Free energy of the five-state Potts antiferromagnet on the Cairo pentagonal lattice

The infinite Cairo pentagonal lattice has sites A to F in each cell (x,y). The bonds are A–B, A–C, A–E(0,−1), B–C(1,0), B–D, B–F(0,−1), C–E, D–E, D–F, E–F(−1,0) and their translates, where a bare letter means cell 0. Each site has one of the colours a, b, c, d, e, and δᵢⱼ is 1 for equal colours and 0 otherwise. The Boltzmann weight has a factor (1/6)^δᵢⱼ for each bond. Z sums these weights on a box of N sites with free boundaries. Bound p = lim (ln Z)/N, which is −βf per site.

Bounds are rounded outwards (lower ones down, upper ones up). Gaps and percentages come from the printed numbers.

The best product state found is uniform. By Gibbs–Bogoliubov, p is at least any state's entropy plus its mean log weight, here ln 5 + (1/3) ln(1/6), so p ≥ 1.0121.

Order the sites by y, then x, then letter, and write the weight as a product of one factor W per site, which depends on that site and on a few earlier ones, its shield. Summing over the last site turns its W into a number R(shield), and so on backwards, so each site multiplies Z by between min R and max R. Moving a positive factor from some sites in one W to their translates in another leaves p unchanged, and can make R more even. Each site is numbered 0, and its shield 1, 2, … is the first k of its list, but always includes those before the semicolon, with which it interacts.
A: E(0,−1); F(0,−1), B(−1,0), F(−1,0), E(1,−1), F(1,−1)
B: A, F(0,−1); F(−1,0), E(1,−1), F(1,−1), B(−1,0)
C: A, B(−1,0); F(−1,0), B, E(−1,0), F(1,−1)
D: B; F(−1,0), C, F(1,−1), E(1,−1), E(−1,0)
E: D, C, F(−1,0); E(−1,0), B, F(1,−1)
F: D; E, B, F(1,−1), E(1,−1), F(−1,0)
Shield states are listed up to permuting the colours.

With nothing moved, only the sites that interact with site 0 matter.
A: W = (1/6)^δ₀₁, and R = 1/6 + 4 = 25/6 always.
B: W = (1/6)^(δ₀₁ + δ₀₂), so R(aa) = 1/36 + 4 = 145/36, R(ab) = 2×1/6 + 3 = 10/3.
C: W = (1/6)^(δ₀₁ + δ₀₂), so R(aa) = 1/36 + 4 = 145/36, R(ab) = 2×1/6 + 3 = 10/3.
D: W = (1/6)^δ₀₁, and R = 1/6 + 4 = 25/6 always.
E: W = (1/6)^(δ₀₁ + δ₀₂ + δ₀₃), so R(aaa) = 1/216 + 4 = 865/216, R(aab) = R(aba) = R(abb) = 1/36 + 1/6 + 3 = 115/36, R(abc) = 3×1/6 + 2 = 5/2.
F: W = (1/6)^δ₀₁, and R = 1/6 + 4 = 25/6 always.
Hence 25/6 × 10/3 × 10/3 × 25/6 × 5/2 × 25/6 ≤ e^(6p) ≤ 25/6 × 145/36 × 145/36 × 25/6 × 865/216 × 25/6, and 1.267 ≤ p ≤ 1.410.

At k = 2, move factors from 1,2 of A to 2,0 of F; 1,2 of B to 0,2 of A and 1,3 of E to 0,2 of D.
A: W = (1/6)^δ₀₁ · (19/18)^δ₁₂ · (6/5)^δ₀₂, so R(aa) = 19/90 + 4×19/18 = 133/30, R(ab) = 1/6 + 6/5 + 3 = 131/30.
B: W = (1/6)^(δ₀₁ + δ₀₂) · (5/6)^δ₁₂, so R(aa) = 5/216 + 4×5/6 = 725/216, R(ab) = 2×1/6 + 3 = 10/3.
C: W = (1/6)^(δ₀₁ + δ₀₂), so R(aa) = 1/36 + 4 = 145/36, R(ab) = 2×1/6 + 3 = 10/3.
D: W = (1/6)^δ₀₁ · (5/4)^δ₀₂, so R(aa) = 5/24 + 4 = 101/24, R(ab) = 1/6 + 5/4 + 3 = 53/12.
E: W = (1/6)^(δ₀₁ + δ₀₂ + δ₀₃) · (4/5)^δ₁₃, so R(aaa) = 1/270 + 4×4/5 = 173/54, R(aab) = R(abb) = 1/36 + 1/6 + 3 = 115/36, R(aba) = 1/45 + 2/15 + 3×4/5 = 23/9, R(abc) = 3×1/6 + 2 = 5/2.
F: W = (1/6)^δ₀₁ · (18/19)^δ₀₂, so R(aa) = 3/19 + 4 = 79/19, R(ab) = 1/6 + 18/19 + 3 = 469/114.
Hence 131/30 × 10/3 × 10/3 × 101/24 × 5/2 × 469/114 ≤ e^(6p) ≤ 133/30 × 725/216 × 145/36 × 53/12 × 173/54 × 79/19, and 1.274 ≤ p ≤ 1.362.

At k = 3, move factors from 1,2 of A to 2,0 of F; 1,2 of B to 0,2 of A; 1,2 of C to 0,3 of A; 1,2 of D to 0,3 of B; 2,3 of E to 0,3 of C; 1,2 of E to 0,3 of D and 1,3 of E to 0,2 of D.
A: W = (1/6)^δ₀₁ · (22/21)^δ₁₂ · (6/5)^(δ₀₂ + δ₀₃), so R(aaa) = 44/175 + 4×22/21 = 2332/525, R(aab) = 22/105 + 44/35 + 3×22/21 = 484/105, R(aba) = 1/5 + 6/5 + 3 = 22/5, R(abb) = 1/6 + 36/25 + 3 = 691/150, R(abc) = 1/6 + 2×6/5 + 2 = 137/30.
B: W = (1/6)^(δ₀₁ + δ₀₂) · (5/6)^δ₁₂ · (24/25)^δ₀₃, so R(aaa) = 0.02222 + 4×0.83333 ≈ 3.356, R(aab) = 0.0231 + 0.8000 + 3×0.8333 = 3.323, R(aba) = R(abb) = 0.160 + 0.167 + 3 = 3.327, R(abc) = 2×0.1667 + 0.9600 + 2 ≈ 3.293.
C: W = (1/6)^(δ₀₁ + δ₀₂) · (5/6)^δ₁₂ · (7/6)^δ₀₃, so R(aaa) = 0.0270 + 4×0.8333 ≈ 3.360, R(aab) = 0.0231 + 0.9722 + 3×0.8333 ≈ 3.495, R(aba) = R(abb) = 0.194 + 0.167 + 3 = 3.361, R(abc) = 2×0.1667 + 1.1667 + 2 ≈ 3.500.
D: W = (1/6)^δ₀₁ · (25/24)^δ₁₂ · (7/6)^(δ₀₂ + δ₀₃), so R(aaa) = 0.2363 + 4×1.0417 ≈ 4.403, R(aab) = 0.2025 + 1.2153 + 3×1.0417 ≈ 4.543, R(aba) = 0.194 + 1.167 + 3 = 4.361, R(abb) = 0.167 + 1.361 + 3 = 4.528, R(abc) = 0.1667 + 2×1.1667 + 2 ≈ 4.500.
E: W = (1/6)^(δ₀₁ + δ₀₂ + δ₀₃) · (6/7)^(δ₁₂ + δ₁₃ + δ₂₃), so R(aaa) = 1/343 + 4×216/343 = 865/343, R(aab) = R(aba) = R(abb) = 1/42 + 1/7 + 3×6/7 = 115/42, R(abc) = 3×1/6 + 2 = 5/2.
F: W = (1/6)^δ₀₁ · (21/22)^δ₀₂, so R(aaa) = R(aab) = 7/44 + 4 = 183/44, R(aba) = R(abb) = R(abc) = 1/6 + 21/22 + 3 = 136/33.
Hence, rounding outwards, 22/5 × 3.293 × 3.360 × 4.361 × 5/2 × 136/33 ≤ e^(6p) ≤ 484/105 × 3.356 × 3.500 × 4.543 × 115/42 × 183/44, and 1.281 ≤ p ≤ 1.323.

Next, arbitrary moved factors are optimized for each side separately, the lower one by a local search. The upper bound is then the Markov entropy decomposition, which replaces the entropy per site by that of a site given its shield. Gaps are relative to Δ = p − 1.0122, the gain over uniformly random states, which is 0.293 at the midpoint of the best bounds.
k | shield states | p ≥ | p ≤ | gap/Δ | time
1 | 12 | 1.267 | 1.410 | 49% | 0.08 s
2 | 15 | 1.276 | 1.357 | 28% | 0.1 s
3 | 30 | 1.289 | 1.312 | 7.8% | 0.1 s
4 | 90 | 1.3035 | 1.3081 | 1.6% | 0.2 s
5 | 312 | 1.3041 | 1.3059 | 0.61% | 0.2 s
6 | 1,212 | 1.30466 | 1.30480 | 0.048% | 2 s

The Bethe approximation, 1.30557, lies 0.26% of Δ above the best upper bound. At k = 5, the upper bound is 1.410 with nothing moved, no better with one-site factors, 1.3107 with pairs and 1.3059 with triples, as with all factors.

The local distribution that attains the k = 6 upper bound has, uncertified, ⟨δᵢⱼ⟩ = 0.041, against 0.200 in the product state. With the weight (1/6)^(δᵢⱼ) changed to w^(δᵢⱼ), the bounds on p are these.
w | product state ≥ | k = 5 ≥ | k = 5 ≤
1/20 | 0.770 | 1.2549 | 1.2586
1/10 | 0.865 | 1.2763 | 1.2791
1/8 | 0.919 | 1.2868 | 1.2892
1/6 | 1.012 | 1.3041 | 1.3059
1/5 | 1.072 | 1.3177 | 1.3191
1/4 | 1.147 | 1.33778 | 1.33879
2/5 | 1.304 | 1.39615 | 1.39649